The third electron miniband of a GaAs/AlGaAs superlattice with five layers in 18.2 nm

At zero in-plane momentum, an electron's envelope u(z) has H = −(d/dz) p (d/dz) + V, with p = (38.1/m) meV nm² for a relative mass m. These model layers repeat without end:

layer | material | d (nm) | V (meV) | m
1 | Al0.3Ga0.7As | 2 | 250 | 0.092
2 | GaAs | 6 | 0 | 0.067
3 | Al0.3Ga0.7As | 1.2 | 250 | 0.092
4 | GaAs | 5 | 0 | 0.067
5 | Al0.1Ga0.9As | 4 | 85 | 0.075

Enclose miniband 3 for all Bloch vectors, in meV.

All bounds are rounded outwards (lower ones down, upper ones up). Widths, gaps and percentages come from the printed bounds.

A free (Neumann) cut lets u jump, so it can only lower the levels. A hard (Dirichlet) one forces u = 0, and can only raise them. Neither leaves any dependence on the Bloch vector. Cutting all five interfaces leaves boxes with levels V + p(jπ/d)², from j = 0 if free and j = 1 if hard. Here p ≈ 414.1, 568.7, 414.1, 568.7, 508.0 and pπ²/d² ≈ 1022, 155.9, 2838, 224.5, 313.4. Rounded outwards, the free levels start 0, 0, 85, 155 and the hard ones 156, 225, 399, 624.

Cutting through the middles of layers 1 and 3 leaves two wells.

between layers | lowest free levels ≥ | lowest hard levels ≤
1 and 3 | 38.6, 186.7 | 90.0, 364.5
3 and 1 | 43.8, 151.3, 283.3 | 74.6, 231.7, 447.5

Sorted, these put miniband 3 in [151.3, 231.7] and miniband 4 above 186.7, which doesn't separate them.

Each level is certified by a count. A layer's solution with end values u and w gives ⟨H − E⟩ = a(u² + w²) − 2buw, where q = √(|E − V|/p), a = pq cot qd and b = pq/sin qd (hyperbolic if E < V). Adding these forms gives an exact Schur complement, a cyclic matrix in which neighbouring interfaces couple by −b (the last by +b if u is antiperiodic). So the levels below E number Σ ⌊qd/π⌋, over layers with E > V, plus that matrix's negative pivots (Wittrick–Williams).

By Floquet theory the bottom of miniband 3 is the third periodic level. At E = 162.2, with p and q unrounded in the later columns:

layer | E − V | q | qd | a | b
1 | −87.8 | 0.4604 | 0.921 | 262.54 | 180.46
2 | 162.2 | 0.5341 | 3.204 | 4826.36 | −4835.91
3 | −87.8 | 0.4604 | 0.553 | 379.53 | 328.15
4 | 162.2 | 0.5341 | 2.670 | −596.07 | 668.98
5 | 77.2 | 0.3898 | 1.559 | 2.27 | 198.05

From the interface before layer 1, the diagonal is 264.81, 5088.90, 5205.89, −216.54, −593.80 and the corner entry −198.05. These rounded entries have pivots 265, 4966, 497, −433, 1.5, of the same signs as the exact ones, so the count is 1 + 1 = 2 and the bottom is above 162.2.

The top of miniband 3 is the third antiperiodic level. At E = 194.6:

layer | E − V | q | qd | a | b
1 | −55.4 | 0.3658 | 0.732 | 242.745 | 189.690
2 | 194.6 | 0.5850 | 3.510 | 861.932 | −923.897
3 | −55.4 | 0.3658 | 0.439 | 366.989 | 334.273
4 | 194.6 | 0.5850 | 2.925 | −1511.309 | 1547.487
5 | 109.6 | 0.4645 | 1.858 | −69.682 | 246.033

From the interface before layer 1, the diagonal is 173.063, 1104.677, 1228.921, −1144.320, −1580.991 and the corner entry 246.033. These rounded entries have pivots 173, 897, 277, −1548, −0.15, of the same signs as the exact ones, so the count is 1 + 2 = 3 and the top is below 194.6.

Bisecting on the same count gives the levels for each choice of cut:

cut at | bottom ≥ | top ≤ | excess over the last row's width | time
every interface | 85 | 399 | 871% | –
every barrier | 151.3 | 231.7 | 149% | 0.3 s
middle of layer 1 only | 159.7 | 197.6 | 17% | 66 ms on average
middle of layer 2 only | 82 | 227 | 348% | –
middle of layer 3 only | 160.5 | 203.9 | 34% | –
middle of layer 4 only | 94 | 219 | 287% | –
middle of layer 5 only | 156.4 | 226.4 | 116% | –
no cut | 162.26 | 194.60 | – | 57 ms

The free cut in layer 1 loses about 2.6 at the bottom. Adding γu² just after it and subtracting γu² just before it changes nothing in the uncut crystal, but makes the bound 161.63 at γ = −32, 162.26 at γ = −63 and 158.97 at γ = −130 meV nm. These γ are chosen from the uncut crystal's edge state, as about half, once and twice its p(du/dz)/u ≈ −63.3 there.

With no cut, the bottom is also at most 162.27 and the top at least 194.59, so the width lies in [32.32, 32.34]. Miniband 2 ends in [79.23, 79.24], so the gap below lies in [83.02, 83.04]. Miniband 4 starts in [227.57, 227.58], so the gap above lies in [32.97, 32.99].